Error bounds on the dipole moment μ_z of 4-(dimethylamino)benzonitrile

4-(Dimethylamino)benzonitrile, C₉H₁₀N₂, has the SMILES CN(C)c1ccc(C#N)cc1, whose order numbers its heavy atoms. Its heavy atoms are held planar, with these (x, y, z) in Å and their images under x → −x and y → −y: C1 (0, −1.26, 2.33), N2 (0, 0, 1.60), C4 (0, 0, 0.22), C5 (0, 1.21, −0.52), C6 (0, 1.21, −1.91), C7 (0, 0, −2.63), C8 (0, 0, −4.05), N9 (0, 0, −5.22), H on C1 (0, −1.05, 3.40), H on C1 (0.89, −1.86, 2.10). The other hydrogens lie on the outer bisectors, with C–H = 1.09 Å. π means odd in x. Ĥ is the Coulomb Hamiltonian of 14 π electrons (64 more are frozen) in 10 orbitals: π₁² π₂² π₃² π₄² π₅² π₆² π₇² of Hartree–Fock (RHF) in 6-31G, and the lowest 3 of the 6 virtual π combinations closest to the STO-3G space. Its rounded integrals define a finite-basis problem, not the continuum one. Energies are in mEh, with totals counted from E(RHF) = −455.332 Eh. The Fock levels are π₁ −655 (27% on N2), π₂ −578 (47% on H), π₃ −542 (23% on C7), π₄ −481, π₅ −410 (29% on N2), π₆ −358 (26% each on C11 and C5), π₇ −292 (26% on N2), π₈ 176 (26% on C4), π₉ 218 (26% each on C10 and C6) and π₁₀ 348 (30% on C8). Percentages are uncertified weights of orbitals on atoms (all H together) and, below, of vectors in excitations i → a of the RHF determinant (only the largest are listed).

ψ is the lowest of 2528 ¹A₁ states (in C₂v), and A is the dipole moment μ_z, Σqz over all charges q, about the centre of nuclear charge (in D). Operators are projected on these states. Enclose ⟨A⟩ in ψ from the means E, a and standard deviations σ, Δ of Ĥ, A in trial states φ: configuration interaction truncated by excitation rank. A sharp floor under the second level may be used. Bounds are rounded outwards. Widths are taken from the printed bounds; other table entries, intermediate steps and diagnostics use unrounded values.

As an exception, ratios quoted in the text come from the printed numbers. Bounds on sin θ and the margin after ± are rounded up, and the worst-case cos θ down.

The one-electron matrix of A has the rounded eigenvalues −14.1 (×2), −11.1, −3.7, −0.9, 1.2, 5.8, 7.7, 14.3, 20.9, and the frozen electrons add 29.3. Filling the unrounded ones from either end with 7 pairs gives A₋ = −45 ≤ A ≤ A₊ = 120. Shell by shell, RHF gives 29.255 (frozen electrons) − 2×12.335 (π₁) − 2×14.041 (π₂) + 2×6.144 (π₃) + 2×6.292 (π₄) + 2×0.854 (π₅) + 2×2.268 (π₆) − 2×0.019 (π₇) ≈ 7.58. The determinant's Δ² = 2×5.34² (π₇ → π₈) + 2×3.35² (π₆ → π₉) + 2×1.55² (π₅ → π₁₀) + 2×1.00² (π₅ → π₈) + 2×0.917² (π₄ → π₁₀) + 2×0.790² (π₄ → π₈) + … ≈ 9.51², and its σ² = 230² is 13% π₆² → π₉², 8.9% π₆ π₇ → π₈ π₉ and 6.4% π₄ π₅ → π₈ π₁₀. The second ¹A₁ level (83% π₇ → π₈), rounded down, is β = 230. A verified Cholesky factorization of Ĥ − β plus a rank-one term proves that only ψ lies below it (this step needs the whole matrix, and is not timed below).

Write ψ = φ cos θ + χ sin θ, with χ ⊥ φ. Any admixture of levels above β adds to the spread of φ's energy, so (Temple, Eckart) tan θ ≤ σ/(β − E), which for CISD is 72.89/(230 + 59.2): at worst, sin θ = 0.2444 and cos θ = 0.9696. If B ⪰ 0 has mean b in φ, Cauchy–Schwarz gives ⟨B⟩ ≥ ⟨ψ|B|φ⟩²/b ≥ (b cos θ − Δ sin θ)²/b for a positive bracket (Weinhold). Here a = 7.2 and Δ = 8.569. For B = A + 45 the bracket is 52.2×0.9696 − 8.569×0.2444 = 48.5, so ⟨A⟩ ≥ −45 + 48.5²/52.2 ≈ 0. For B = 120 − A the bracket is 112.8×0.9696 − 8.569×0.2444 = 107.3, so ⟨A⟩ ≤ 120 − 107.3²/112.8 ≈ 18. Without Δ, the bound a ± (A₊ − A₋) sin θ = 7.2 ± 40.4 is 4.5 times as wide.

The same steps for each trial state, with the milliseconds taken to find it, give:
φ | dimension | ms | E | σ | a | Δ | sin θ ≤ | lower | upper
RHF | 1 | <0.1 | 0.0 | 230 | 7.6 | 9.51 | 0.708 | −28 | 73
CISD | 136 | 1 | −59.2 | 72.9 | 7.2 | 8.57 | 0.245 | 0 | 18
CISDT | 604 | 27 | −60.2 | 63.7 | 7.1 | 8.51 | 0.215 | 1 | 16
CISDTQ | 1528 | 470 | −62.8 | 11.1 | 7.1 | 8.43 | 0.0380 | 6.3 | 7.9
CISDTQ5 | 2268 | 1200 | −62.8 | 7.62 | 7.07 | 8.43 | 0.0261 | 6.59 | 7.59

Every interval contains the RHF value, 7.579, so the direction of the correlation shift is not decided. ⟨A⟩ is positive, as CISDT is the first to prove. The width at CISDTQ5 is 2.0 times 0.511, the distance from RHF's 7.579 to the uncertified true 7.068.

Diagonalization (uncertified) gives E₀ = −62.81 and ⟨A⟩ = 7.068, and locates the slack. For some of the trial states, the table compares the bound on sin θ that an exact E₀ would allow with the true value, and then shows what the error χ is made of and how much it changes ⟨A⟩:
φ | E − E₀ | Eckart's √((E − E₀)/(β − E₀)) | true sin θ | χ | unsigned cosine of χ and (A − a)φ | linear term, sin 2θ ⟨χ, Aφ⟩ | ⟨A⟩ − a
CISD | 3.6 | 0.12 | 0.053 | 58% quadruples | 0.12 | −0.11 | −0.11
CISDT | 2.6 | 0.094 | 0.043 | 90% quadruples | 0.056 | −0.041 | −0.047
CISDTQ | 0.051 | 0.014 | 0.0047 | 56% 5-fold excitations | 0.031 | −0.0025 | −0.0026
CISDTQ5 | 0.023 | 0.0089 | 0.0031 | 98% 6-fold excitations | 0.011 | −0.00055 | −0.00061

At CISDT, the bound on sin θ is 5.0 times the truth: it allows for an error only 293 above E₀, while the root-mean-square excitation is 1490. For CISDT, (A − a)φ is 90% singles and χ mainly quadruples, and taking the two as parallel overstates the linear term 18-fold.

With CISDTQ5's sin θ ≤ 0.0261, other observables are bounded too:
observable | range | RHF | a | Δ | lower | upper
occupation of π₈, the number of electrons in that orbital | [0, 2] | 0 | 0.063 | 0.299 | 0.048 | 0.080
electron repulsion, Σ1/r_ij over pairs of the 14 active electrons (in Eh) | [16.49, 22.11] | 17.346 | 17.262 | 0.356 | 17.243 | 17.285